Heat-bath dynamics of sequences of 4 letters with forbidden neighbours

Each site of an infinite chain holds one of a, b, c, d. There may be no string bb, cc, cd, dc or dd. A configuration's weight has a factor 3 for each a and 3 for each d. At rate 1 each site is redrawn given all the others. Bound the generator's gap Δ in equilibrium.

All bounds are rounded outwards (lower ones down, upper ones up). The percentage width comes from the printed bounds, as does the percentage after “at least”, which is rounded down.

Minus the generator is H = Σhᵢ, with projectors hᵢ = 1 − (conditional average over site i). In each context, with a dot for that site, the odds of a:b:c:d are
3:1:1:3 in a·a
3:0:1:3 in a·b b·a b·b
3:1:0:0 in a·c a·d c·a c·c c·d d·a d·c d·d
Elsewhere its value is forced.
The moves connect all fillings of 2 or more sites, so only constants are invariant.

Path coupling gives Δ ≥ κ if a one-site difference between two copies always heals faster, by κ, than it spreads. The same update rule extends to forbidden configurations, so the copies may pass through those. The difference heals at rate 1, and spreads at the total variation by which it shifts a neighbour's law. When the site beyond is a, b, c, d, that is:
difference | either side | worst total
a/b | 1/8, 0, 1/4, 1/4 | 1/2
a/c | 1/2, 4/7, 0, 0 | 8/7
a/d | 1/2, 4/7, 0, 0 | 8/7
b/c | 4/7, 4/7, 1/4, 1/4 | 8/7
b/d | 4/7, 4/7, 1/4, 1/4 | 8/7
c/d | 0, 0, 0, 0 | 0
So κ = 1 − 8/7 = −1/7, which fails.

H² is H plus anticommutators, and only nearby ones can be negative. They obey {hᵢ,hⱼ} ≥ −c(hᵢ + hⱼ), with c the largest canonical correlation below 1 between the two sites, given the rest. The leading cases, one for each nonzero value:
context | joint weights | c²
a··a | [[9,3,3,9], [3,0,1,3], [3,1,0,0], [9,3,0,0]] | 3136x² − 889x + 9 = 0, x = 0.273
a··b | [[9,0,3,9], [3,0,1,3], [3,0,0,0], [9,0,0,0]] | 2/7
a··c | [[9,3,0,0], [3,0,0,0], [3,1,0,0], [9,3,0,0]] | 1/32
b··b | [[3,0,1,3], [0,0,0,0], [1,0,0,0], [3,0,0,0]] | 16/49
c··c | [[3,1,0,0], [1,0,0,0], [0,0,0,0], [0,0,0,0]] | 1²/(4·1·4·1) = 1/16
So c ≤ 4/7: H² ≥ (1 − 2c)H has coefficient −1/7 and fails.

The transfer matrix on a, b, c, d is [[3,1,1,3], [3,0,1,3], [3,1,0,0], [3,1,0,0]]. From x(x³ − 3x² − 19x − 12) = 0 its top eigenvalue is 6.312, with left vector (1, 0.2877, 0.2040, 0.6121) and right (1, 0.8632, 0.6121, 0.6121). Unrounded, these give P(aa) = 0.272, P(ab) = 0.0782, P(ac) = 0.0555, P(ad) = 0.166, P(ba) = 0.0782, P(bc) = 0.0160, P(bd) = 0.0479, P(ca) = 0.0555, P(cb) = 0.0160, P(da) = 0.166, P(db) = 0.0479, which add up to 1 before rounding.

Upper bounds. A test function Σₓe^(ikx)uₓ gives Δ ≤ f/S, its Dirichlet form over its variance, per site. Below, [w] is 1 where the string w occurs and 0 elsewhere. For u = [a] − [d] at k = π, f sums probability × rate × |change|² over one direction of each move that contributes: a(b→a)a 0.043085 × 3/8 × 1; a(b→a)c 0.0087905 × 3/4 × 1; a(b→a)d 0.026372 × 3/4 × 1; a(c→a)a 0.043085 × 3/8 × 1; a(c→a)b 0.012397 × 3/7 × 1; a(d→a)a 0.12925 × 3/8 × 4; a(d→a)b 0.037192 × 3/7 × 4; a(d→b)a 0.12925 × 1/8 × 1; a(d→c)a 0.12925 × 1/8 × 1; a(d→c)b 0.037192 × 1/7 × 1; b(c→a) 0.015965 × 3/7 × 1; b(d→a) 0.047894 × 3/7 × 4; b(d→c) 0.047894 × 1/7 × 1; c(b→a) 0.015965 × 3/4 × 1; d(b→a) 0.047894 × 3/4 × 1. S is the Fourier sum of the covariances at all distances, and both come from unrounded values. The best few distinct bounds from each length of string, with k the best multiple of π/2 or π/3 for each u:
u | mean | covariance at distance 0, 1, … | k | S | f | Δ ≤
[d] | 0.214 | 0.168, −0.0459, 0.0186 | π | 0.3231 | 0.1294 | 0.401
[a] − [c] | 0.501 | 0.393, −0.0897, 0.0309 | π | 0.6739 | 0.3223 | 0.479
[a] − [d] | 0.358 | 0.658, −0.189, 0.0703 | π | 1.271 | 0.5029 | 0.396
[b] − [d] | −0.0722 | 0.351, −0.101, 0.0388 | π | 0.6831 | 0.2737 | 0.401
[ac] | 0.0555 | 0.0524, −0.00308, 0.00110 | π | 0.0622 | 0.0603 | 0.970
[ad] | 0.166 | 0.139, −0.0277, 0.00990 | π | 0.227 | 0.138 | 0.608
Optimizing u on 2, 3, 4, 5 sites (7, 22, 63, 187 parameters, 0.1 s) gives Δ ≤ 0.277, 0.26021, 0.26018, 0.26018 at k = π.

Lower bounds. Let εₘ be the least nonzero level of m consecutive terms with the worst fixed boundary. Terms more than 1 apart commute, so their products are ≥ 0, and ‖h‖ ≤ 1. Squaring the block and adding its translates, as Knabe did, then gives Δ ≥ (mεₘ − 1)/(m − 1). Gosset and Mozgunov's weights j(m + 1 − j) on the terms give (35/32)(ε₅ − 1/7) at m = 5. A semidefinite program also finds a γ for which H² − γH splits into positive m-term pieces and positive distant products, so Δ ≥ γ.
m | largest matrix | εₘ ≥ | that boundary | Knabe | Gosset–Mozgunov | unknowns in the program | γ | seconds
2 | 11 | 3/7 | b…b | none | none | 23 | fails (≈ −0.058) | 0.03
3 | 33 | 0.3853 | a…a | 0.0779 | 0.118 | 277 | 0.224 | 0.1
4 | 96 | 0.3456 | a…a | 0.127 | 13/75 | 2626 | 0.25992 | 4
5 | 283 | 0.3219 | a…a | 0.152 | 0.195 | – | not run | 0.2

So 0.25992 ≤ Δ ≤ 0.26018, a width of 0.10% of the upper bound. The level ε₅ exceeds Δ by at least 23%.